Raising a lower bound one operator at a time: 8 electrons in 7 orbitals of V(NH)O₂⁻ with its V–N bond stretched to 1.95 Å

V(NH)O₂⁻, trigonal planar at the metal, with its V–N bond stretched from 1.70 to 1.95 Å. It lies in the yz plane. Bond lengths in Å: V–O4 1.64. We keep 8 electrons in 7 localized RHF/def2-SVP orbitals, and freeze the other 40. Filled in the mean field: 1 = σ(V–N), 2 = py(N), 3 = πx(V–O4), 4 = πx(V–N). Empty: 5 = πx*(V–N), 6 = sd(V), 7 = sd′(V).

Let a_p and b_p remove an up and a down electron from orbital p, and E_pq = a_p†a_q + b_p†b_q. Then H = Σ h_pq E_pq + ½ Σ (pq|rs) (E_pq E_rs − δ_qr E_ps) is defined by these rounded integrals, with h_pq = h_qp and (pq|rs) = (qp|rs) = (rs|pq). Any others are set to zero. That can drop small repulsion integrals. With that and the rounding, this H is only a model of the active space. Energies are in millihartree.
h11 = −3661, h22 = −3043, h33 = −2154, h44 = −2781, h55 = −2700, h66 = −2019, h77 = −1936, h12 = 20, h16 = 130, h17 = 245, h26 = 12, h27 = 3, h34 = −39, h35 = 135, h45 = 297, h67 = 396
(11|11) = 700, (11|22) = 581, (11|33) = 215, (11|44) = 463, (11|55) = 465, (11|66) = 276, (11|77) = 317, (22|22) = 606, (22|33) = 191, (22|44) = 405, (22|55) = 420, (22|66) = 233, (22|77) = 266, (33|33) = 588, (33|44) = 260, (33|55) = 284, (33|66) = 297, (33|77) = 302, (44|44) = 445, (44|55) = 451, (44|66) = 347, (44|77) = 353, (55|55) = 477, (55|66) = 351, (55|77) = 366, (66|66) = 384, (66|77) = 356, (77|77) = 364
(12|12) = 95, (14|14) = 58, (15|15) = 43, (16|16) = 5, (17|17) = 34, (24|24) = 15, (25|25) = 15, (27|27) = 7, (34|34) = 10, (35|35) = 27, (36|36) = 9, (37|37) = 6, (45|45) = 178, (46|46) = 9, (47|47) = 7, (56|56) = 6, (57|57) = 8, (67|67) = 79
(11|16) = −32, (11|17) = −93, (11|34) = 29, (11|35) = −45, (11|45) = −118, (11|67) = −35, (22|16) = −20, (22|17) = −76, (22|34) = 30, (22|35) = −41, (22|45) = −136, (22|67) = −18, (33|12) = −10, (33|16) = −6, (33|17) = 14, (33|26) = −6, (33|34) = −34, (33|35) = 69, (33|45) = 68, (33|67) = −49, (44|16) = −19, (44|17) = −22, (44|35) = −39, (44|45) = 15, (44|67) = −91, (55|16) = −23, (55|17) = −29, (55|35) = −37, (55|45) = 9, (55|67) = −98, (66|16) = −12, (66|17) = 20, (66|34) = −20, (66|35) = −16, (66|45) = 114, (66|67) = −110, (77|16) = −18, (77|17) = 8, (77|34) = −18, (77|35) = −15, (77|45) = 92, (77|67) = −107
(12|27) = −12, (13|14) = 10, (13|15) = −8, (14|15) = −44, (14|46) = 7, (14|47) = −4, (14|56) = 4, (14|57) = 13, (15|47) = 8, (15|57) = −11, (16|17) = 5, (16|67) = 10, (17|34) = −10, (17|35) = 7, (17|45) = 55, (17|67) = −16, (24|25) = −14, (34|35) = −4, (34|45) = −34, (34|67) = 14, (35|45) = 5, (35|67) = 13, (45|67) = −78, (46|56) = 5

E₀ is the lowest energy of this finite-basis H for 8 electrons with total spin 0. ⟨H⟩ is linear in the moments γ_pq = ⟨E_pq⟩ and Γ(pq|rs) = ⟨E_pq E_rs⟩ − δ_qr γ_ps, the spin-free one- and two-electron reduced density matrices (RDMs). As H is real, we can take the state to be real, with γ_pq = γ_qp and Γ(pq|rs) = Γ(rs|pq) = Γ(qp|sr). Minimizing ⟨H⟩ over all values of the moments that meet a chosen set of necessary conditions is a semidefinite program, and gives a lower bound (the variational 2-RDM method, or bootstrap).

Our operators are the excitations E_pq, the triplet excitations M_pq = √6 b_p†a_q, the singlet pairs S_pq = b_q a_p + b_p a_q, the triplet pairs T_pq = √6 a_q a_p, the hole pairs S† and T†, and c_p = √2 a_p and c†. The square roots only clear fractions. Averaging a state over all directions of its spin leaves γ and Γ unchanged, so we always do so, for trial states too. Then γ and Γ determine the averages of our operators' products. Normal ordering gives
⟨E_pq†E_rs⟩ = δ_pr γ_qs + Γ(qp|rs)
⟨M_pq†M_rs⟩ = 3δ_pr γ_qs − Γ(qp|rs) − 2Γ(qs|rp)
⟨S_pq†S_rs⟩ = Γ(pr|qs) + Γ(ps|qr)
For holes, add 2δ_pq w_rs + 2δ_rs w_pq − δ_ps w_rq − δ_rq w_ps to each Γ(pq|rs), where w = δ − γ.

The N-representability conditions that we impose are:
- Sum rules, two for the number of electrons and one for the total spin: Σ γ_pp = 8, Σ_r Γ(pq|rr) = 7γ_pq and Σ_r Γ(pr|rq) = −2γ_pq.
- Box bounds: 0 ≤ γ_pp ≤ 2, 0 ≤ Γ(pp|qq) ≤ 4, and any other γ is within ±1 and Γ within ±2.
- ⟨A†A⟩ ≥ 0 for each single operator A above.
- The square O†O has ⟨O†O⟩ ≥ 0 for every real combination O of the operators in a chosen basis, so that their moment matrix ⟨A†B⟩ is positive semidefinite. It has a block for each type of operator, and the constant 1 counts as type E. Complete blocks give the P (S, T), Q (S†, T†) and G (E, M) conditions.

This H is small enough to diagonalize, so we do that first. To make a trial state, we take the main kets of the exact lowest state, and optimize and round their amplitudes. This trial state, which we don't normalize, gives an upper bound. In its kets, pq creates the singlet pair a_p†b_q† + a_q†b_p†, and pp creates a_p†b_p†.
ψ = 200|11 22 33 44⟩ − 81|11 22 33 55⟩ + 8|11 22 35 44⟩ + 6|11 22 34 55⟩ − 4|17 22 33 45⟩ − 3|11 22 33 66⟩ − 3|11 22 44 55⟩ + 3|11 26 33 44⟩ − 3|11 27 33 44⟩ − 3|11 33 44 55⟩ + 3|14 22 33 57⟩ + 3|17 22 33 44⟩ − 3|22 33 44 55⟩ − 3|22 33 44 77⟩ − 2|11 22 44 66⟩ − 2|11 26 33 45⟩ − 2|16 22 33 44⟩ + 2|22 33 55 77⟩ + |11 27 33 45⟩ + |16 22 33 45⟩
Its energy is U ≈ −12916.073, and its correlation energy, counted from its first ket, is 81. The orbitals hold 2.00, 2.00, 2.00, 1.72, 0.29, 0.00 and 0.00 electrons, each rounded separately. By the gap we mean U minus the lower bound, and by a gain or loss a rise or fall of the lower bound. We also solve with complete blocks beforehand, and use that bound and E₀ to judge our progress and decide when to stop.

We start with the operators that come nearest to annihilating ψ, those whose ⟨A†A⟩ in ψ is under 0.7 times its average over all states with this number and spin:
Block E: all but the constant, E11, E22, E33, E44, E51, E52, E53, E54, E61, E62, E63, E64, E71, E72, E73 and E74
Block M: all but M51, M52, M53, M54, M61, M62, M63, M64, M71, M72, M73 and M74
Block S: all but S11, S12, S13, S14, S22, S23, S24, S33, S34 and S44
Block S†: all but S55†, S56†, S57†, S66†, S67† and S77†
Block T: all but T12, T13, T14, T23, T24 and T34
Block T†: all but T46†, T47†, T56†, T57† and T67†
Block c: c5, c6, c7
Block c†: c1†, c2†, c3†, c4†
The bound is then −14145.

At each step we look for single operators or small groups that would rule out the current minimizer, and shortlist them, mainly by cheap estimates that use ψ. We try each candidate by solving again, and keep the one that raises the bound most per operator. Those that we show or work through are picked afterwards: the winner, and a sample that favours large gains and violations. Choices are made before rounding, and ties or very near ties are broken arbitrarily. Gains, losses and computed bounds follow from the rounded gaps, so a very small gain or loss shows as zero. Moments, matrix entries, weights and other diagnostics are each rounded from unrounded values, so they can disagree in the last digits, or show as zero when small. Numbers are computed in floating point unless they are called proved. Proved bounds are rounded outwards, and the windows between them come from the printed numbers, as do percentages. By the minimizer we mean the optimal moments, taken near their analytic centre if they aren't unique.

The dual solution is a certificate: it writes ⟨H⟩ as the bound plus nonnegative terms, such as weighted squares. A term's slack is its value in ψ, so the slacks add up to the gap and show where the bound, or ψ, falls short. In a tight certificate, an operator's square can therefore have a large weight only if the operator nearly annihilates ψ. A certificate's split into squares isn't unique, so squares that we quote in different places can come from different splits.

Step 1. The gap is 1229. We try 30 candidates, and show 8.
Slack in each block or other part of the certificate, leaving out any that rounds to zero: box bounds 952, single operators 212, E 52, M 3, S† 8, T 1, T† 1.
Terms with most slack, taking at most one from each block: 178(2 + Γ(45|45)) has 233; 110(2 + Γ(17|45)) has 210.
(a) The minimizer has Γ(17|17) = −2 (−0.03 in ψ; coefficient 34 in ⟨H⟩, counting every term with this moment), Γ(11|77) = 1.02 (0.00 in ψ), γ11 = 1.94, γ77 = 0.56 and Γ(17|71) = −0.48. For O = M17 − 0.7 M71,
⟨O†O⟩ = [3γ77 − 2Γ(11|77) − Γ(17|71)] + 0.49[3γ11 − 2Γ(11|77) − Γ(17|71)] + 4.2Γ(17|17) = 0.12 + 2.09 − 8.40 = −6.19, against 2.8 in ψ.
Adding M71 would constrain Γ(17|45), Γ(17|17), Γ(15|47), Γ(17|35) and 2 more, whose box-bound terms have slack 210 + 67 + 32 + 28 + 22 = 359. It gains 120.
(b) The minimizer has Γ(15|15) = −2 (−0.03 in ψ; coefficient 43 in ⟨H⟩) and Γ(25|25) = −2 (−0.03 in ψ; coefficient 15 in ⟨H⟩). For A = S55†, B = S11† and C = S22†,
⟨A†A⟩ = 4 − 4γ55 + 2Γ(55|55) = 1.45
⟨A†B⟩ = 2Γ(15|15) = −4, ⟨B†B⟩ = 4 − 4γ11 + 2Γ(11|11) = 0.01
⟨A†C⟩ = 2Γ(25|25) = −4, ⟨B†C⟩ = 2Γ(12|12) = 0.00, ⟨C†C⟩ = 4 − 4γ22 + 2Γ(22|22) = 0.00
So O = A + 0.8B + 0.8C has ⟨O†O⟩ = −11, against 3.2 in ψ.
Adding S55† would constrain Γ(45|45), Γ(15|15), Γ(35|35), Γ(25|25) and Γ(35|45), whose box-bound terms have slack 233 + 85 + 53 + 30 + 19 = 420. It gains 418.
(c) The minimizer has Γ(35|45) = −2 (−0.05 in ψ; coefficient 10 in ⟨H⟩), Γ(17|45) = −2 (−0.09 in ψ; coefficient 110 in ⟨H⟩), γ44 = 0.96, γ55 = 0.86, Γ(17|53) = 0.02, Γ(35|53) = −0.78 and Γ(45|54) = −0.17. For O = E54 + 0.8 E17 + 0.8 E35,
⟨O†O⟩ = [γ44 + Γ(45|54)] + 0.64[γ77 + Γ(17|71)] + 0.64[γ55 + Γ(35|53)] + 1.6Γ(17|45) + 1.6Γ(35|45) + 1.28Γ(17|53) = 0.79 + 0.05 + 0.05 − 3.20 − 3.20 + 0.03 = −5.48, against 1.5 in ψ.
Adding E54 would constrain Γ(45|45), Γ(17|45) and Γ(35|45), whose box-bound terms have slack 233 + 210 + 19 = 462. It gains 594.
Gains from other candidates: M51 → 179; M53 → 77; M54 → 275; S14 → 56; S66† → 48.
We keep E54, which moves an electron from πx(V–N) to πx*(V–N). To see why E45 and E54 go together, note that E45|11 22 33 55⟩ = E54|11 22 33 44⟩. These kets have amplitudes −81 and 200 in ψ, so they cancel in E45 + 0.41 E54. Its square averages to 0.010 in ψ, against 0.29 for E45 alone. The new certificate has E54 in the square of E45 + 0.85 E54 − 0.63 E67 + 0.62 E17 + …, with weight 105, and its cross terms with E54 supply all of the coefficient 178 of Γ(45|45) in ⟨H⟩.

Step 2. The gap is 635. We try 29 candidates.
Slack by part: box bounds 458, single operators 103, E 54, M 13, S† 6, T† 1.
Terms with most slack: 43(2 + Γ(15|15)) has 85; 34(2 + Γ(17|17)) has 67.
The off-diagonal moments that lower the minimizer's energy most, relative to ψ, are γ45 = −0.77 (0.00 in ψ; coefficient 594 in ⟨H⟩), Γ(33|45) = −2 (−0.01 in ψ; coefficient 136 in ⟨H⟩), γ16 = −0.97 (−0.02 in ψ; coefficient 260 in ⟨H⟩) and γ67 = −0.17 (0.00 in ψ; coefficient 792 in ⟨H⟩).
As a check, we then solve for each operator not yet in block E, with these gains: the constant → 25; E11 → 24; E22 → 65; E33 → 29; E44 → 41; E51 → 110; E52 → 31; E53 → 98; E61 → 31; E62 → 8; E63 → 17; E64 → 25; E71 → 113; E72 → 17; E73 → 14; E74 → 47.
And for each not yet in block M: M51 → 120; M52 → 42; M53 → 69; M54 → 51; M61 → 31; M62 → 8; M63 → 19; M64 → 22; M71 → 109; M72 → 17; M73 → 30; M74 → 53.
And for each not yet in block S: S11 → 139; S12 → 3; S13 → 1; S14 → 31; S22 → 49; S23 → 6; S24 → 3; S33 → 75; S34 → 6; S44 → 41.
And for each not yet in block S†: S55† → 193; S56† → 7; S57† → 44; S66† → 48; S67† → 24; S77† → 107.
The best of these is also the best of our candidates. We keep S55†, which puts a singlet pair into πx*(V–N). Note that S44†|11 22 33 55⟩ = S55†|11 22 33 44⟩. These kets have amplitudes −81 and 200 in ψ, so they cancel in S44† + 0.41 S55†. Its square averages to 0.0020 in ψ, against 0.56 for S44† alone. The new certificate has S55† in the square of S11† + 0.63 S33† − 0.56 S45† + 0.53 S44† + 0.28 S55† + …, with weight 38, and its cross terms with S55† supply all of the coefficient 43 of Γ(15|15) in ⟨H⟩.

In tables, O combines the new operators, and perhaps some already in the basis, so that its square has a negative average at the minimizer.

Step 3. The gap is 442. We try 29 candidates, and show 7.
Slack by part: box bounds 277, single operators 107, E 42, M 10, S 1, S† 2, T 2, T† 1.
Terms with most slack: 34(2 + Γ(17|17)) has 67; the square of M62 with weight 9.0 has 54.
Off the diagonal, the energy is lowered most by Γ(22|45) = 0.97 (−0.01 in ψ; coefficient −272 in ⟨H⟩), γ16 = −0.98 (−0.02 in ψ; coefficient 260 in ⟨H⟩), γ67 = −0.20 (0.00 in ψ; coefficient 792 in ⟨H⟩) and Γ(45|66) = −0.51 (0.00 in ψ; coefficient 228 in ⟨H⟩).
The minimizer has Γ(16|17) = −2 (0.00 in ψ; coefficient 10 in ⟨H⟩), Γ(11|66) = 2.65 (0.00 in ψ), γ11 = 1.93, γ77 = 0.38, Γ(11|77) = 0.66, Γ(16|61) = −1.33 and Γ(17|71) = −0.26. For O = M17 − 0.9 M61,
⟨O†O⟩ = [3γ77 − 2Γ(11|77) − Γ(17|71)] + 0.81[3γ11 − 2Γ(11|66) − Γ(16|61)] + 5.4Γ(16|17) = 0.08 + 1.47 − 10.80 = −9.25, against 4.8 in ψ.
Adding M61 would constrain Γ(16|17), Γ(16|16) and Γ(16|22), whose box-bound terms have slack 20 + 10 + 2 = 32. It gains 30.
Other candidates:
add | O | ⟨O†O⟩ | in ψ | gain
E22 | E22 + 0.8 E16 + 0.8 E27 | −5.3 | 3.9 | 89
E71 | E16 + E71 + 0.9 E17 | −5.8 | 1.9 | 113
M64 | M46 − M64 | −9.4 | 5.0 | 19
M71 | M71 − 0.9 M16 − 0.9 M17 | −17 | 5.8 | 107
S11 | S11 + S77 + 0.8 S66 | −10 | 3.9 | 77
S77† | S77† + 0.9 S11† + 0.9 S22† | −12 | 3.9 | 107
We keep E71, which moves an electron from σ(V–N) to sd′(V). The new certificate has E71 in the square of E17 + 0.41 E35 + 0.4 E54 + 0.3 E71 + …, with weight 58, and its cross terms with E71 supply all of the coefficient 34 of Γ(17|17) in ⟨H⟩.

Step 4. The gap is 329. We try 26 candidates, and show 10.
Slack by part: box bounds 155, single operators 113, E 48, M 9, S 1, S† 2, T† 1.
Terms with most slack: the square of M62 with weight 10 has 58; 18Γ(22|22) has 37; the square of S22 with weight 9.2 has 37.
Off the diagonal, the energy is lowered most by Γ(22|45) = 1.04 (−0.01 in ψ; coefficient −272 in ⟨H⟩), γ67 = −0.21 (0.00 in ψ; coefficient 792 in ⟨H⟩), γ16 = −0.64 (−0.02 in ψ; coefficient 260 in ⟨H⟩) and Γ(17|22) = 1.11 (0.05 in ψ; coefficient −152 in ⟨H⟩).
The minimizer has γ27 = −0.68 (−0.03 in ψ; coefficient 6 in ⟨H⟩), γ66 = 1.37 (0.00 in ψ), Γ(27|72) = −0.35 (0.00 in ψ; coefficient 7 in ⟨H⟩), γ77 = 0.39, Γ(27|66) = 0.03 and Γ(66|66) = 0.73. For O = E27 − 0.4 E66 + 0.8,
⟨O†O⟩ = [γ77 + Γ(27|72)] + 0.16[γ66 + Γ(66|66)] + 0.64 − 0.8Γ(27|66) + 1.6γ27 − 0.64γ66 = 0.04 + 0.34 + 0.64 − 0.02 − 1.09 − 0.88 = −0.97, against 0.60 in ψ.
Adding the constant gains 25.
Other candidates:
add | O | ⟨O†O⟩ | in ψ | gain
E22 | E22 + 0.9 E16 + 0.9 E27 | −3.8 | 3.8 | 91
E61 | E16 + 0.9 E61 | −3.0 | 1.6 | 13
E74 | E15 + 0.7 E74 | −2.0 | 0.85 | 42
M63 | M36 − M63 | −8.3 | 5.9 | 18
M74 | M47 − 0.8 M74 | −7.0 | 3.3 | 45
S22, S33, S44 | S77 + 0.6 S22 + 0.5 S33 + 0.5 S44 | −12 | 3.3 | 72
S44 | S77 + 0.8 S44 | −4.8 | 2.2 | 28
S66† | S11† + S66† | −8.0 | 4.0 | 49
S77† | S77† + 0.9 S22† + 0.9 S33† | −12 | 4.0 | 43
We keep E22, which counts the electrons in py(N).

Step 5. The gap is 237.6. We try 25 candidates, and show 9.
Slack by part: box bounds 118, E 84, M 7, S† 27, T 1, T† 1.
The minimizer has γ45 = −0.52 (0.00 in ψ; coefficient 594 in ⟨H⟩), γ44 = 1.55, γ55 = 0.46, Γ(45|45) = −0.47 and Γ(45|54) = −0.06. For O = E45 + 0.5 E54 + 0.7,
⟨O†O⟩ = [γ55 + Γ(45|54)] + 0.25[γ44 + Γ(45|54)] + 0.49 + Γ(45|45) + 2.1γ45 = 0.40 + 0.37 + 0.49 − 0.47 − 1.09 = −0.30, against 0.51 in ψ.
Adding the constant gains 99.4.
Other candidates:
add | O | ⟨O†O⟩ | in ψ | gain
E33 | E45 + 0.5 E33 + 0.5 E54 | −0.62 | 1.0 | 101.7
E61 | E16 + 0.8 E61 | −2.5 | 1.3 | 11.2
M54 | M17 − 0.6 M54 | −3.6 | 1.8 | 43.2
M63 | M36 − 0.8 M63 | −6.9 | 3.7 | 14.0
S33 | S77 + 0.7 S33 | −3.9 | 2.0 | 25.3
S44 | S77 + 0.7 S44 | −4.2 | 1.7 | 47.0
S66† | S66† + 0.8 S11† + 0.8 S33† | −12 | 3.9 | 45.6
S77† | S22† + S33† + S77† | −12 | 4.0 | 40.8
We keep E33, which counts the electrons in πx(V–O4). Note that E33|11 22 33 44⟩ = E22|11 22 33 44⟩. So this ket of ψ is annihilated by E33 − E22. Its square averages to 0.007 in ψ, against 4.0 for E33 alone. The new certificate has E33 in the square of E45 − 0.51 E22 + 0.51 E33 + 0.45 E54 + …, with weight 155.

Step 6. The gap is 135.9. We try 25 candidates, and show 9.
Slack by part: box bounds 118, E 13, M 2, S† 2, T† 1.
The minimizer has Γ(47|47) = −2 (0.00 in ψ; coefficient 7 in ⟨H⟩), γ44 = 1.59, γ77 = 0.10, Γ(44|77) = 0.08 and Γ(47|74) = −0.05. For O = M47 − 0.7 M74,
⟨O†O⟩ = [3γ77 − 2Γ(44|77) − Γ(47|74)] + 0.49[3γ44 − 2Γ(44|77) − Γ(47|74)] + 4.2Γ(47|47) = 0.19 + 2.28 − 8.40 = −5.93, against 2.5 in ψ.
Adding M74 would constrain Γ(15|47) and Γ(47|47), whose box-bound terms have slack 32 + 14 = 46. It gains 42.6.
Other candidates:
add | O | ⟨O†O⟩ | in ψ | gain
E63 | E36 + 0.7 E63 | −2.0 | 1.0 | 14.8
E74 | E15 + 0.7 E74 | −2.0 | 0.85 | 43.2
M61 | M16 − 0.7 M61 | −6.2 | 2.9 | 9.6
M64 | M46 − 0.8 M64 | −6.6 | 3.2 | 15.0
S33 | S77 + 0.6 S33 | −3.4 | 1.4 | 27.5
S44 | S77 + 0.7 S44 | −4.2 | 1.7 | 35.5
S66† | S66† + 0.9 S11† + 0.9 S33† | −12 | 3.9 | 44.7
S77† | S22† + S33† + S77† | −12 | 4.0 | 40.3
We keep S66†, which puts a singlet pair into sd(V).

Step 7. The gap is 91.2. We try 26 candidates, and show 8.
Slack by part: box bounds 72, E 13, M 1, S† 3, T 1, T† 1.
(a) The minimizer has Γ(27|27) = −2 (0.00 in ψ; coefficient 7 in ⟨H⟩), Γ(37|37) = −2 (0.00 in ψ; coefficient 6 in ⟨H⟩), γ22 = 1.59, γ33 = 1.92, γ77 = 0.10, Γ(22|22) = 1.18, Γ(23|23) = 0.00, Γ(33|33) = 1.84 and Γ(77|77) = 0.03. For O = S22† + S33† + S77†,
⟨O†O⟩ = [4 − 4γ22 + 2Γ(22|22)] + [4 − 4γ33 + 2Γ(33|33)] + [4 − 4γ77 + 2Γ(77|77)] + 4Γ(23|23) + 4Γ(27|27) + 4Γ(37|37) = 0.00 + 0.00 + 3.66 + 0.00 − 8.00 − 8.00 = −12.34, against 4.0 in ψ.
Adding S77† would constrain Γ(27|27), Γ(47|47) and Γ(37|37), whose box-bound terms have slack 14 + 14 + 12 = 40. It gains 40.4.
(b) The minimizer has Γ(15|47) = −2 (0.01 in ψ; coefficient 16 in ⟨H⟩), γ44 = 1.58, γ55 = 0.34, Γ(15|51) = −0.32 and Γ(47|74) = −0.05. For O = E15 + 0.7 E74,
⟨O†O⟩ = [γ55 + Γ(15|51)] + 0.49[γ44 + Γ(47|74)] + 1.4Γ(15|47) = 0.02 + 0.75 − 2.80 = −2.03, against 0.85 in ψ.
Adding E74 would constrain Γ(15|47) and Γ(47|47), whose box-bound terms have slack 32 + 14 = 46. It gains 43.1.
Gains from other candidates: E51 → 28.2; E73 → 10.9; M74 → 42.5; S14 → 29.4; S33 → 11.4; T57† → 24.1.
We keep E74, which moves an electron from πx(V–N) to sd′(V).

Step 8. The gap is 48.1. We try 25 candidates, and show 8.
add | O | ⟨O†O⟩ | in ψ | gain
E73 | E37 + 0.6 E73 | −1.7 | 0.72 | 10.8
M64 | M25 + 0.9 M47 + 0.8 M24 + 0.5 M65 + 0.4 M64 | −0.36 | 1.0 | 0.2
M72 | M27 − 0.7 M72 | −6.1 | 2.9 | 13.1
M73 | M37 − 0.6 M73 | −5.2 | 2.1 | 11.2
S22 | S77 + 0.7 S22 | −4.3 | 2.0 | 13.3
S44 | S55 + 0.5 S45 + 0.4 S44 | −0.45 | 0.007 | 5.7
S77† | S22† + 0.6 S77† | −3.5 | 1.4 | 27.6
T46†, T56† | T36† + 0.3 T37† − 0.3 T46† + 0.1 T56† | −0.065 | 0.064 | 1.0
We keep S77†, which puts a singlet pair into sd′(V).

Step 9. The gap is 20.50. We try 25 candidates, and show 7.
Slack by part: E 14.4, M 1.7, S 0.2, S† 3.2, T 0.4, T† 0.6.
Terms with most slack: the square of E45 + 0.63 E66 − 0.59 E22 + 0.56 E33 + … with weight 64 has 6; the square of S33† + 0.89 S11† + 0.7 S44† + 0.58 S35† + … with weight 23 has 1.9.
add | O | ⟨O†O⟩ | in ψ | gain
1 | E45 − 0.9 E67 − 0.6 E22 + 0.5 E54 − 0.4 E76 + 1.3 | −0.12 | 0.036 | 7.55
E44 | E67 + 0.7 E33 − 0.6 E44 − 0.4 E55 + 0.4 E76 | −0.17 | 0.093 | 8.03
M54 | M45 + 0.8 M17 + 0.6 M44 − 0.5 M54 | −0.58 | 0.045 | 3.96
S44 | S55 + 0.5 S45 + 0.4 S44 | −0.43 | 0.007 | 4.88
S57† | S14† + 0.9 S13† + 0.4 S57† | −0.25 | 0.21 | 3.46
S67† | S11† − 0.5 S44† + 0.2 S67† − 0.16 S55† − 0.1 S66† | −0.026 | 0.12 | 0.19
T47† | T15† + 0.15 T47† | −0.011 | 0.0058 | 0.62
We keep E44, which counts the electrons in πx(V–N). The sum E44 + E55 counts the electrons in πx(V–N) and πx*(V–N) together, and that number fluctuates much less than its parts: its variance is 0.0073 in ψ, against 0.48 for E44 alone. The new certificate has E44 in the square of E45 − 0.91 E67 − 0.39 E76 + 0.35 E44 − 0.3 E35 + …, with weight 68, and its cross terms with E44 supply −14 of the coefficient −78 of Γ(35|44) in ⟨H⟩.

Step 10. The gap is 12.47. We try 24 candidates, and show 13.
Terms with most slack: the square of E45 − 0.59 E22 + 0.54 E66 + 0.49 E33 + … with weight 97 has 4.0; the square of S33† + 0.82 S11† + 0.74 S44† − 0.57 S45† + … with weight 27 has 1.4.
(a) The minimizer has Γ(11|44) = 3.27 (3.42 in ψ) and Γ(17|35) = −0.22 (0.00 in ψ; coefficient 14 in ⟨H⟩). For A = S14†, B = S13† and C = S57†,
⟨A†A⟩ = 2 − γ11 − γ44 + Γ(11|44) + Γ(14|41) = 0.01
⟨A†B⟩ = −γ34 + Γ(11|34) + Γ(13|41) = −0.002, ⟨B†B⟩ = 2 − γ11 − γ33 + Γ(11|33) + Γ(13|31) = 0.01
⟨A†C⟩ = Γ(15|47) + Γ(17|45) = −0.30, ⟨B†C⟩ = Γ(15|37) + Γ(17|35) = −0.22, ⟨C†C⟩ = 2 − γ55 − γ77 + Γ(55|77) + Γ(57|75) = 1.69
So O = A + 0.7B + 0.3C has ⟨O†O⟩ = −0.11, against 0.11 in ψ.
Adding S57† gains 2.66.
(b) The minimizer has Γ(55|55) = 0.05 (0.28 in ψ), Γ(44|44) = 1.56 and Γ(45|45) = −0.52. For O = S55 + 0.3 S44,
⟨O†O⟩ = 2Γ(55|55) + 0.18Γ(44|44) + 1.2Γ(45|45) = 0.10 + 0.28 − 0.62 = −0.24, against 0.048 in ψ.
Adding S44 gains 2.47.
(c) The minimizer has Γ(22|44) = 2.90 (3.43 in ψ) and γ45 = −0.18 (0.00 in ψ; coefficient 594 in ⟨H⟩). For A = S24†, B = S25† and C = S56†,
⟨A†A⟩ = 2 − γ22 − γ44 + Γ(22|44) + Γ(24|42) = 0.07
⟨A†B⟩ = −γ45 + Γ(22|45) + Γ(24|52) = 0.108, ⟨B†B⟩ = 2 − γ22 − γ55 + Γ(22|55) + Γ(25|52) = 0.17
⟨A†C⟩ = Γ(25|46) + Γ(26|45) = 0.08, ⟨B†C⟩ = −γ26 + Γ(25|56) + Γ(26|55) = −0.35, ⟨C†C⟩ = 2 − γ55 − γ66 + Γ(55|66) + Γ(56|65) = 1.67
So O = A − 0.9B − 0.2C has ⟨O†O⟩ = −0.078, against 0.066 in ψ.
Adding S56† gains 0.24.
Gains from other candidates: E11 → 0.99; E53 → 2.35; M54 → 2.45; M64 → 0.01; M74 → 1.02; S14 → 0.41; T24 → 0.12; T46† → 0.18; T47† → 0.44; T56† → 0.17.
We keep S57†, which puts a singlet pair into πx*(V–N) and sd′(V). Note that S14†|14 22 33 57⟩ = −2 S57†|11 22 33 44⟩ and S14†|17 22 33 45⟩ = S57†|11 22 33 44⟩. In ψ, |14 22 33 57⟩, |17 22 33 45⟩ and |11 22 33 44⟩ have amplitudes 3, −4 and 200, so they cancel in S14† + 0.05 S57†. Its square averages to 0.00015 in ψ, against 0.0045 for S14† alone. The new certificate has S57† in the square of S14† − 0.63 S15† + 0.13 S37† + 0.08 S57† + …, with weight 115, and its cross terms with S57† supply 18 of the coefficient 110 of Γ(17|45) in ⟨H⟩.

Step 11. The gap is 9.81. We try 27 candidates, and show 6.
add | O | ⟨O†O⟩ | in ψ | gain
E11 | E11 − 0.97 E33 − 0.3 E35 − 0.2 E66 + 0.1 E43 | −0.0058 | 0.011 | 0.46
E53 | E17 + 0.1 E53 + 0.1 E54 | −0.016 | 0.022 | 2.37
M54 | M45 + 0.7 M44 − 0.4 M54 | −0.32 | 0.009 | 1.04
S44 | S55 + 0.3 S44 | −0.23 | 0.048 | 2.32
T13 | T57 − 0.2 T46 − 0.07 T13 | −0.027 | 0.031 | 0.44
T57† | T13† + 0.8 T14† − 0.1 T57† | −0.038 | 0.036 | 0.65
We keep E53, which moves an electron from πx(V–O4) to πx*(V–N).

Steps 12 to 16, showing only what we keep:
step | gap | add | O | ⟨O†O⟩ | in ψ | gain
12 | 7.44 | S44 | S55 + 0.3 S44 | −0.24 | 0.048 | 2.23
13 | 5.21 | S67† | S11† + 0.3 S27† + 0.2 S67† | −0.031 | 0.078 | 0.43
14 | 4.78 | 1 | (no short one found with round coefficients and a sizeable violation) | – | – | 0.32
15 | 4.46 | E72 | E45 − E76 + 0.8 E66 − 0.7 E35 + 0.4 E54 + 0.2 E72 | −0.012 | 0.085 | 0.30
16 | 4.16 | M53 | M35 + 0.6 M34 − 0.4 M17 − 0.04 M53 | −0.0078 | 0.0041 | 0.10

With 16 operators added, the bound is −12920.13 and the gap is 4.06. We stop here to keep the program small.

Gains from completing one block: E → 0.26; M → 0.44; S → 0.27; S† → 0.07; T → 0.01; T† → 0.07.
Completing every block, which gives all of P, Q and G, would leave a gap of 3.13. Adding the T1 and T2 conditions as well, ⟨O†O + OO†⟩ ≥ 0 for every cubic O, would leave 0.596.

A cheaper search takes the candidate with the highest score per operator at each step, without trying the others. Let −v be the lowest eigenvalue that the candidate's block would have at the minimizer, and s the average in ψ of that eigenvector's square. To offset the factors √6, we divide the violations in blocks M, T and T† by 3 before comparing them. From the same start, each score picks up to 13 operators, and stops sooner if it finds no candidate that fits. These are its picks, and the gap after each:
By the violation v: S55† → 811; S77† → 702; S66† → 652; S67† → 604; S57† → 540; E51 → 409; E22 → 252.7; S44 → 205.6; E54 → 99.2; E44 → 41.8; E33 → 10.30; E62 → 9.95; E53 → 6.61.
By the relative violation v/(v + s): S55† → 811; S57† → 745; E54 → 404; S67† → 382; S77† → 276.0; S66† → 226.4; E53 → 195.0; S44 → 195.0; the constant → 171.1; E44 → 120.0; T47† → 119.1; E33 → 7.75; M54 → 7.51.
By their product v²/(v + s): S55† → 811; S77† → 702; S66† → 652; S57† → 589; S67† → 540; E51 → 409; E54 → 205.1; E22 → 117.0; E44 → 44.0; E33 → 12.57; S44 → 10.30; S56† → 10.02; E52 → 9.73.
The search above left 4.78 after 13 operators.

The sum-of-squares certificate for the conditions that we chose, rounded to rational numbers and verified in exact arithmetic, proves E₀ ≥ −12920.14. These are some of its main squares:
weight | operator | slack
195 | E17 + 0.28 E45 + 0.25 E77 − 0.2 E22 + … | 0.50
153 | E45 + 0.61 E66 + 0.56 E33 − 1.29 + … | 1.22
137 | S11† + 0.17 S22† − 0.15 S45† + 0.13 S44† + … | 0.29
91 | E33 + 0.65 E66 + 0.5 E67 − 3.3 + … | 0.20
8.2 | S44† − 0.57 S45† + 0.47 S35† + 0.41 S55† + … | 0.09
8.0 | S55 + 0.52 S45 + 0.41 S67 + 0.39 S44 + … | 0.06
Since E17 takes an electron from the nearly empty sd′(V), it nearly annihilates ψ, and its square averages to only 0.0065 there.

With the trial state, we have proved −12920.14 ≤ E₀ ≤ −12916.07, a window of 4.07, or 5.0% of ψ's correlation energy. Our earlier diagonalization gave E₀ ≈ −12916.48, so the lower bound is off by 3.66 and the upper by 0.41.